Electron capture from hydrogen (n = 3) into O⁷⁺ (n = 17)

An electron in ℝ³ has H = −½Δ − 8/r_A − 1/r_B in atomic units, with A and B fixed R apart. In ξ = (r_A+r_B)/R and η = (r_B−r_A)/R, the level 18wπ of OH⁸⁺ has axial angular momentum m = 1, no node in ξ and 16 nodes in η, and 19xπ has one more in η (the names are those of the united atom). How close do their energies E come for 100 ≤ R ≤ 150?

Bounds are rounded outwards (lower ones down, upper ones up). Percentages and the tables' bounds on the gap come from the printed numbers.

A's n = 17 parabolic state with n₁ = 0, n₂ = 15 has E ≈ −0.1107 − 1/R − 765/(16R²) − 2398/R³, and B's n = 3 state with n₂ = 1 has E ≈ −1/18 − 8/R − 36/R² + 72/R³. To order 1/R these uncertified curves meet at 7/(287/5202) = 127, and with all their terms at 122. Their combinations have 15 + 1 = 16 or 17 nodes in η.

With E = −2p²/R², 2r_Ar_B(H−E) is the sum of X = −∂(ξ²−1)∂ + 1/(ξ²−1) + p²(ξ²−1) − 9Rξ on ξ > 1 and Y = −∂(1−η²)∂ + 1/(1−η²) + p²(1−η²) − 7Rη on |η| < 1. Both levels use X's lowest eigenvalue α, with Y's 17th or 18th β. Those never coincide, so 18wπ and 19xπ can't cross. As α + β grows with p and vanishes at a level, the level is above a trial energy exactly when α + β > 0 there. On Laguerre and Legendre series, X and Y are diagonal plus a sum of squares. Dropping the squares beyond a cut gives exact floors under α and β, and zeroing the coefficients beyond it gives ceilings.
At R = 119.98 and p = 29.995, 18wπ has α ≤ −1000.00 and β ≤ 999.98, so α + β ≤ −0.02, and 19xπ has α ≥ −1000.01 and β ≥ 1000.03, so α + β ≥ 0.02. In Y, 899.7(1−η²) − 839.9η crests at η = −0.47 with the value 1095.7, 95.7 above 18wπ's β ≈ 1000.0, so the electron has to tunnel from B to A.

At 119.98, cuts at N Laguerre and L Legendre terms give:
N | L | 18wπ | 19xπ | apart by at least | time
3 | 39 | [−0.177, −0.124] | [−0.156, −0.120] | overlap | 40 ms
4 | 42 | [−0.1275, −0.1249] | [−0.1251, −0.1237] | overlap | 40 ms
4 | 46 | [−0.12517, −0.12500] | [−0.12503, −0.12495] | overlap | 40 ms
4 | 50 | [−0.125026, −0.125007] | [−0.125005, −0.124990] | 0.000002 | 50 ms
5 | 50 | [−0.1250088, −0.1250078] | [−0.1249921, −0.1249912] | 0.0000157 | 50 ms
6 | 54 | [−0.1250081, −0.1250080] | [−0.1249914, −0.1249913] | 0.0000166 | 50 ms

From 100 to 150 the two trade places. The last column has each one's probability (uncertified) of being on B's side of the crest in Y's potential.
R | 18wπ | 19xπ | gap ≤ | on B
100 | [−0.1398, −0.1397] | [−0.1316, −0.1315] | 0.0083 | 0.99, 0.05
119.9 | [−0.125051, −0.125050] | [−0.125015, −0.125014] | 3.7×10⁻⁵ | 0.94, 0.06
119.95 | [−0.125023, −0.125022] | [−0.125002, −0.125001] | 2.2×10⁻⁵ | 0.78, 0.22
119.98 | [−0.12500804, −0.12500803] | [−0.12499139, −0.12499138] | 1.67×10⁻⁵ | 0.49, 0.51
120.01 | [−0.124998, −0.124997] | [−0.124978, −0.124977] | 2.1×10⁻⁵ | 0.21, 0.79
120.1 | [−0.124976, −0.124975] | [−0.124926, −0.124925] | 5.1×10⁻⁵ | 0.03, 0.97
150 | [−0.121, −0.120] | [−0.111, −0.110] | 0.011 | <0.01, >0.99

A table says nothing between its rows, but the product RE falls as R grows, by the virial theorem. So on a stretch [x, y] the gap is at least (y × 19xπ's floor at y − x × 18wπ's ceiling at x)/y. For instance,
on [139, 150], (139×0.121 − 150×0.111)/150 ≥ 0.00112;
on [131.8, 139], (131.8×0.1228 − 139×0.1152)/139 ≥ 0.00123;
on [127.4, 131.8], (127.4×0.1235 − 131.8×0.1185)/131.8 ≥ 0.000877;
on [119.9806, 119.9889], (119.9806×0.1250077 − 119.9889×0.1249876)/119.9889 ≥ 1.14×10⁻⁵;
on [119.9723, 119.9806], (119.9723×0.1250113 − 119.9806×0.1249912)/119.9806 ≥ 1.14×10⁻⁵;
on [119.9631, 119.9723], (119.9631×0.1250155 − 119.9723×0.1249945)/119.9723 ≥ 1.14×10⁻⁵;
on [103.2, 110.1], (103.2×0.137 − 110.1×0.1276)/110.1 ≥ 0.000814;
on [100, 103.2], (100×0.1397 − 103.2×0.1301)/103.2 ≥ 0.00526.
36 stretches prove a gap of at least 1.00×10⁻⁵, 52 stretches (4.9 s) prove 1.50×10⁻⁵, and 98 stretches (7.0 s) prove 1.64×10⁻⁵. So the least gap is in [1.64×10⁻⁵, 1.67×10⁻⁵], which fixes it to 1.8%; its top end is 0.030% of hydrogen's n = 3 binding energy.

The slopes of the two series differ by 7/R² − 23.6/R³ − 7409/R⁴ = 0.000437 at R = 120. With that, Landau–Zener theory (no bound) gives even odds of capture in one passage at the radial speed π(1.67×10⁻⁵)²/(2 ln 2 × 0.000437) = 1.4×10⁻⁶.